Bounds on the charge gap of a C₁₀H₁₀ hydrocarbon with one pentagon in the Hubbard model

The molecule is C₁₀H₁₀, with the SMILES C=CC=CC=C1C=CC=C1. Its 10 carbons, numbered in that order, have one π orbital each, and the 10 bonds are 1–2–…–10 and 6–10. The Hamiltonian is H = −t Σ hᵢⱼ + U Σ nᵢ↑nᵢ↓, where hᵢⱼ = Σσ (c†ᵢσ cⱼσ + h.c.) hops along a bond. Here t = 1 and U = 8, so energies are in units of t.

E(N) is the lowest energy of this finite lattice model with N π electrons and any spin. We bound Δ = E(11) + E(9) − 2E(10), the model's ionization energy less its electron affinity.

Bounds are rounded outwards (lower ones down, upper ones up). Differences and percentages come from the printed numbers.

The Hückel levels are −2.1723, −1.7160, −1.1821, −0.6180 (twice), 0.1201, 0.9402, 1.6180 (twice) and 2.0102, so 10 free electrons close a shell below a gap of 0.7381.

energy | N = 9 | N = 10 | N = 11 | second difference
free electrons | −11.9948 | −12.6128 | −12.4927 | 0.7381
least interaction energy | 0 | 0 | 8 | 8
best determinant found (upper bounds) | −3.479 | −2.230 | 4.490 | 5.471
Lanczos vector (upper bounds) | −4.777 | −3.198 | 2.949 | 4.568

The Lanczos vectors have spins 1/2, 0 and 1/2. To prove Δ > 0, lower bounds on E(9) and E(11) must add up to more than 2×(−3.198) = −6.396. For each N we minimize ⟨H⟩ over moments for which ⟨A†B⟩ is a positive semidefinite matrix and ⟨A†(Σnᵢ − N)⟩ = 0, averaging over the symmetry (7↔10, 8↔9), and verify the dual solution in interval arithmetic. For N = 9 and 11 every multiplet has a member with total Sᶻ = ½, so that is fixed too. Rung 0 draws A and B from 1, cᵢσ, nᵢ, nᵢ↑nᵢ↓, cᵢ↑cᵢ↓ and the spins Sᵢ, and each later rung adds a family, all together with adjoints, spin-rotated images and i ↔ j.

rung | added | most moments | seconds | E(9) ≥ | E(10) ≥ | E(11) ≥ | Δ ≥ | Δ ≤
0 | – | 421 | 0.6 | −11.995 | −12.356 | −4.493 | −10.092 | 22.884
1 | nᵢ↓cᵢ↑ on the 10 atoms | 603 | 0.9 | −6.414 | −4.292 | 1.512 | 1.494 | 6.756
2 | Sᶻᵢcⱼ↑ + S⁻ᵢcⱼ↓ on the 10 bonds | 1235 | 4.6 | −5.619 | −3.654 | 2.301 | 3.078 | 5.480
3 | Sᶻᵢcₖ↑ + S⁻ᵢcₖ↓ on the 11 pairs i, k two bonds apart | 2335 | 23 | −5.431 | −3.428 | 2.527 | 3.492 | 5.028
4 | Sᶻᵢ(nⱼ↓ − ½)cⱼ↑ + S⁻ᵢ(nⱼ↑ − ½)cⱼ↓ on the 10 bonds | 3597 | 58 | −5.218 | −3.334 | 2.699 | 3.877 | 4.840
5 | c†ᵢσ cⱼσ′ and cᵢσ cⱼσ′ on the 10 bonds | 4395 | 81 | −5.169 | −3.329 | 2.734 | 3.961 | 4.830

Rung 1 is the first to prove Δ > 0. By the last, 10 electrons are favoured over both 9 and 11 for every chemical potential between −3.198 + 5.169 = 1.971 and 2.734 + 3.198 = 5.932. From rung 1 on, the interaction provably widens the free gap of 0.7381. Rung 3 shows that the determinants' 5.471 is too high. The last brackets on the three energies are 0.392, 0.131 and 0.215 wide, which makes that on Δ 0.869 wide, or 19% of the trial states' |Δ|.

Rung 3 gives these bounds when it is told less about the sector.

rung 3 with | E(9) ≥ | E(10) ≥ | E(11) ≥ | Δ ≥ | Δ ≤
no condition on Sᶻ | −5.454 | −3.428 | 2.500 | 3.442 | 5.028
only ⟨Σnᵢ⟩ = N | −5.454 | −3.428 | 2.500 | 3.442 | 5.028

These are some of the last rung's uncertified moments, with the symmetry-averaged trial states' in brackets.

moment | N = 9 | N = 10 | N = 11
⟨n₁⟩ | 0.959 (0.988) | 1.000 (1.000) | 1.020 (1.003)
⟨n₂⟩ | 0.929 (0.976) | 1.000 (1.000) | 1.037 (1.008)
⟨n₃⟩ | 0.893 (0.943) | 1.000 (1.000) | 1.060 (1.020)
⟨n₄⟩ | 0.885 (0.922) | 1.000 (1.000) | 1.077 (1.044)
⟨n₅⟩ | 0.868 (0.857) | 0.999 (0.999) | 1.100 (1.078)
⟨n₆⟩ | 0.843 (0.818) | 0.999 (0.998) | 1.185 (1.218)
⟨n₇⟩ | 0.896 (0.857) | 1.000 (1.002) | 1.133 (1.163)
Σ⟨nᵢ↑nᵢ↓⟩ | 0.292 (0.292) | 0.371 (0.359) | 1.310 (1.316)

For other values of U rung 3 gives:

U | E(9) | E(10) | E(11) | Δ ≥ | trial Δ | Δ ≤
1 | [−10.259, −10.188] | [−10.289, −10.255] | [−9.708, −9.675] | 0.543 | 0.647 | 0.715
2 | [−8.938, −8.728] | [−8.416, −8.298] | [−7.293, −7.190] | 0.365 | 0.678 | 0.914
4 | [−7.172, −6.702] | [−5.876, −5.617] | [−3.362, −3.098] | 0.700 | 1.434 | 1.952
16 | [−4.174, −3.524] | [−1.785, −1.665] | [11.856, 12.320] | 11.012 | 12.126 | 12.366